Quantum Max Cut on a polyhedron of 4 triangles, 6 quadrilaterals and 1 hexagon, with weights

On 12 qubits, hᵢⱼ = (1 − SWAPᵢⱼ)/2 projects on a singlet. Bound the top eigenvalue λ of Σ w hᵢⱼ over the 21 edges:
w = 3 on 2–3, 5–6, 7–9, 10–12, 11–12
w = 2 on 2–8, 3–4, 4–6, 7–8
w = 1 on 1–2, 1–3, 1–12, 4–5, 4–8, 4–12, 5–11, 6–7, 8–9, 8–12, 9–10, 10–11

Bounds are rounded outwards (lower ones down, upper ones up). Percentages come from the printed bounds, and the share of λ that the matching achieves is rounded down.

Any state's score bounds λ from below. A maximum cut, {1,3,6,8,9,10,11} | {2,4,5,7,12}, misses 1–3, 4–5, 4–12, 8–9, 9–10, 10–11, and scores 29/2 as a product state. Singlets on the matching 2–3, 4–8, 5–6, 7–9, 10–12 leave 1/4 on the other edges, and score 13 + 22/4 = 18.5.

From above, a star of d edges has Σh ≤ (d+1)/2, so the positive parts of 2⟨h⟩ − 1 form a fractional matching. Its dual, yᵢ + yⱼ ≥ w with y = 5/2 on {12}, 2 on {3,6,9}, 1 on {2,5,7,8} and 1/2 on {10,11} (0 elsewhere), gives λ ≤ (35 + 13.5)/2 = 24.25.

Squares of Hermitian operators are nonnegative, and expand by h² = h and {hᵢⱼ, hᵢₖ} = (hᵢⱼ + hᵢₖ − hⱼₖ)/2. Images are under (2 3)(4 8)(5 9)(6 7)(10 11).
  (2 − (h₁,₂ + h₂,₃ + h₂,₈))² = 4 − 2(h₁,₂ + h₂,₃ + h₂,₈) − 0.5(h₁,₃ + h₁,₈ + h₃,₈), weight 6, 2 images
  (8 − 2h₁,₂ − 5(h₂,₃ + h₂,₈))² = 64 − 18h₁,₂ − 37.5(h₂,₃ + h₂,₈) − 5(h₁,₃ + h₁,₈) − 12.5h₃,₈, weight 4, 2 images
  (3 − 2(h₅,₆ + h₅,₁₁))² = 9 − 6(h₅,₆ + h₅,₁₁) − 2h₆,₁₁, weight 18, 2 images
  (3 − (h₄,₆ + h₆,₇) − 2h₅,₆)² = 9 − 3.5(h₄,₆ + h₆,₇) − 6h₅,₆ − (h₄,₅ + h₅,₇) − 0.5h₄,₇, weight 16, 2 images
  (6 − 3(h₂,₈ + h₄,₈) − 2h₇,₈ − h₈,₁₂)² = 36 − 18(h₂,₈ + h₄,₈) − 13h₇,₈ − 7h₈,₁₂ − 4.5h₂,₄ − 3(h₂,₇ + h₄,₇) − 1.5(h₂,₁₂ + h₄,₁₂) − h₇,₁₂, weight 3, 2 images
  (2 − (h₁,₁₂ + h₁₀,₁₂ + h₁₁,₁₂))² = 4 − 2(h₁,₁₂ + h₁₀,₁₂ + h₁₁,₁₂) − 0.5(h₁,₁₀ + h₁,₁₁ + h₁₀,₁₁), weight 14
  (7 − (h₁,₁₂ + h₄,₁₂ + h₈,₁₂) − 4(h₁₀,₁₂ + h₁₁,₁₂))² = 49 − 8(h₁,₁₂ + h₄,₁₂ + h₈,₁₂ + h₁₀,₁₁) − 26(h₁₀,₁₂ + h₁₁,₁₂) − 0.5(h₁,₄ + h₁,₈ + h₄,₈) − 2(h₁,₁₀ + h₁,₁₁ + h₄,₁₀ + h₄,₁₁ + h₈,₁₀ + h₈,₁₁), weight 10
  (3 − 2(h₄,₅ + h₄,₆ + h₅,₆))² = 9 − 6(h₄,₅ + h₄,₆ + h₅,₆), weight 20, 2 images
  (3 − 2(h₁₀,₁₁ + h₁₀,₁₂ + h₁₁,₁₂))² = 9 − 6(h₁₀,₁₁ + h₁₀,₁₂ + h₁₁,₁₂), weight 6
The weighted sum is ≥ 0, with constant 2×6×4 + 2×4×64 + 2×18×9 + 2×16×9 + 2×3×36 + 14×4 + 10×49 + 2×20×9 + 6×9 = 2348. Dropping non-edges, each coefficient of −h should reach 108w:
  1–2, 1–3: 6×2 + 6×0.5 + 4×18 + 4×5 = 107, short by 1 each
  1–12: 14×2 + 10×8 = 108
  2–3: 2×6×2 + 2×4×37.5 = 324
  2–8, 3–4: 6×2 + 4×37.5 + 3×18 = 216
  4–5, 8–9: 16×1 + 20×6 = 136
  4–6, 7–8: 16×3.5 + 3×13 + 20×6 = 215, short by 1 each
  4–8: 2×3×18 + 10×0.5 = 113
  4–12, 8–12: 3×1.5 + 3×7 + 10×8 = 105.5, short by 2.5 each
  5–6, 7–9: 18×6 + 16×6 + 20×6 = 324
  5–11, 9–10: 18×6 = 108
  6–7: 2×16×3.5 = 112
  10–11: 14×0.5 + 10×8 + 6×6 = 123
  10–12, 11–12: 14×2 + 10×26 + 6×6 = 324
Since h ≤ 1, λ ≤ (2348 + 9)/108 < 21.8241.

Diagonalization certifies 20.4681 ≤ λ ≤ 20.4682. Measured from the lower end, the stars are 18% off and these squares 6.6%. At level k of a hierarchy, a semidefinite program finds the best sum of squares of degree-k polynomials in Paulis or swaps:
  Pauli level 1 (36 moments): λ ≤ 27.3463, 34% off
  swap level 1 (796 moments, 0.3 s): λ ≤ 20.7279, 1.3% off
  Pauli level 2 (796 moments, 0.7 s): λ ≤ 20.5202, 0.25% off

Uncertified ⟨h⟩ at swap level 1 (in brackets, the top eigenstate), for one edge of each symmetry class: 0.34 (0.29) on 1–2, 0.45 (0.45) on 1–12, 0.70 (0.73) on 2–3, 0.75 (0.75) on 2–8, 0.12 (0.15) on 4–5, 0.49 (0.38) on 4–6, 0.63 (0.69) on 4–8, 0.31 (0.28) on 4–12, 0.88 (0.96) on 5–6, 0.49 (0.36) on 5–11, 0.41 (0.33) on 6–7, 0.04 (0.01) on 10–11, 0.72 (0.73) on 10–12. The relaxation puts 17.555 on the 55 pairs within {2…12}, where a total spin ≥ 1/2 allows (11 − 1)(11 + 3)/8 = 17.5. That constraint alone gives 20.7226, closing 2% of the gap.

Total spin 6 scores 0. For each lower total spin S, the top eigenvalue, and its bound from swap level 1 with ⟨hS²⟩ = S(S+1)⟨h⟩ imposed:
  S = 5, irrep [11,1], dimension 12 − 1 = 11: 5.946; bound 5.986
  S = 4, irrep [10,2], dimension 66 − 12 = 54: 11.100; bound 11.521
  S = 3, irrep [9,3], dimension 220 − 66 = 154: 15.541; bound 16.178
  S = 2, irrep [8,4], dimension 495 − 220 = 275: 19.023; bound 19.330
  S = 1, irrep [7,5], dimension 792 − 495 = 297: 20.468; bound 20.685
  S = 0, irrep [6,6], dimension 924 − 792 = 132: 20.080; bound 20.373
Only S = 1 has a bound reaching λ.

By the printed squares alone, the matching achieves 18.5/21.8241 ≥ 84.7% of λ.